Bounds on the spin states of two spin-1/2 ions joined by two ligands at 95°

The cluster has six orbitals and 10 electrons, with model parameters in eV:
- ions A and B: orbital d₁ at ε = 0; U = 5
- ligands L and M: orbitals x and y at ε = −6; U = 3, J = 0.6
Each atom has Σ εᵢnᵢ + U Σ nᵢ↑nᵢ↓, plus Kanamori's (U − 5J/2)nᵢnⱼ − 2J Sᵢ·Sⱼ + J(c†ᵢ↑c†ᵢ↓cⱼ↓cⱼ↑ + h.c.) for each pair of its orbitals. The hopping −t Σσ (c†ᵢσ cⱼσ + h.c.) has t = 0.59 for A(d₁)–L(x) and A(d₁)–M(x); t = −0.59 for B(d₁)–L(x) and B(d₁)–M(x); t = 0.54 for A(d₁)–L(y), B(d₁)–L(y), A(d₁)–M(y) and B(d₁)–M(y); t = 0.1 for A(d₁)–B(d₁).

E(S) is this finite model's lowest energy with total spin S, measured from −24 eV, the rounded minimum without hopping. Which spin is lowest, and how much of the Hilbert space does a proof need?

Bounds are rounded outwards (lower ones down, upper ones up, after a tiny safety margin that can shift even round values). Differences and percentages come from the printed numbers.

Write n(s) for an atom with n electrons and spin s. The atomic multiplets used below are
- A and B: 0(0) at 0; 1(1/2) at 0; 2(0) at 5
- L and M: 2(1) at −10.8; 2(0) at −9.6 and −8.4; 3(1/2) at −12; 4(0) at −12

Sort the states of spin S into classes by the multiplet on each atom, merging classes that differ by a symmetry of the bond pattern. If a state's parts have lengths xₖ, then ⟨H⟩ ≥ Σ fₖxₖ² − 2Σ τₖₗxₖxₗ, where fₖ is class k's atomic energy and τₖₗ, for l < k, is the norm of the hopping between two classes. So this comparison matrix's lowest eigenvalue bounds E(S) from below. The matrix has six classes for S = 0 and four classes for S = 1. Hopping within a class lowers f by the amount shown.

class | A L M B | f | τ to earlier rows, S = 0 | τ to earlier rows, S = 1 | x² at the bound, S = 0 | true weight
1 | 1(1/2) 4(0) 4(0) 1(1/2) | 0 | – | – | 0.873 | 0.910
2 | 2(0) 4(0) 3(1/2) 1(1/2) | 5 | 1.60 to 1, 0.100 within | 1.60 to 1, 0.100 within | 0.108 | 0.086
3 | 2(0) 4(0) 4(0) 0(0) | 5 | 0.200 to 1, 1.60 to 2 | no such state | 0.016 | 0.002
4 | 2(0) 3(1/2) 3(1/2) 2(0) | 10 | 1.18 to 2 | 1.18 to 2 | 0.001 | 0.001
5 | 2(0) 4(0) 2(1) 2(0) | 11.2 | no such state | 1.13 to 2 | – | –
6 | 2(0) 4(0) 2(0) 2(0) | 12.4 | 1.13 to 2 | no such state | 0.0008 | 0.0007
7 | 2(0) 4(0) 2(0) 2(0) | 13.6 | 1.13 to 2 | no such state | 0.0007 | 0.00001

With their entries unrounded, the matrices' lowest eigenvalues are at least −0.590 and −0.497. Next, keep all states below a cut in f. Alone they give an upper bound. Keeping their coupling to the rest, whose own block is replaced by floors from its comparison matrix, gives a lower bound. For S = 0 the cuts keep 1 and 11 of 21 states. The last row is a verified diagonalization, and the others took 0.04 s in all.

method | E(0) | E(1)
classes by charge alone | ≥ −0.582 | ≥ −0.497
classes by multiplet | ≥ −0.590 | ≥ −0.497
cut at 1 eV | [−0.590, 0.001] | [−0.497, 0.001]
cut at 6 eV | [−0.499, −0.480] | [−0.487, −0.467]
all states | [−0.4989, −0.4988] | [−0.4863, −0.4862]

For S = 0 the multiplet bound misses the last row's upper end by 0.0912 eV, or 18% of |E(0)|, which measures the gain from hopping. Making the true state's couplings between classes all negative changes nothing, so the slack comes from its parts not attaining the norms and floors. Finer classes needn't help: for S = 0, splitting the charge classes by multiplet lowers the bound. The ground state is a singlet, and the triplet is 12.5 to 12.7 meV higher. Given its upper bound, the rows down to classes by charge alone already exclude the other spin shown.

With every hopping scaled, the bound by multiplet and a numerical eigenvector give these brackets.

factor | E(0) | E(1) | width/|E(0)|
0.25 | [−0.03342, −0.03244] | [−0.03205, −0.03186] | 3.0%
0.5 | [−0.1382, −0.1287] | [−0.1276, −0.1261] | 7.4%
1.5 | [−1.374, −1.069] | [−1.067, −1.037] | 29%
2 | [−2.424, −1.793] | [−1.789, −1.731] | 35%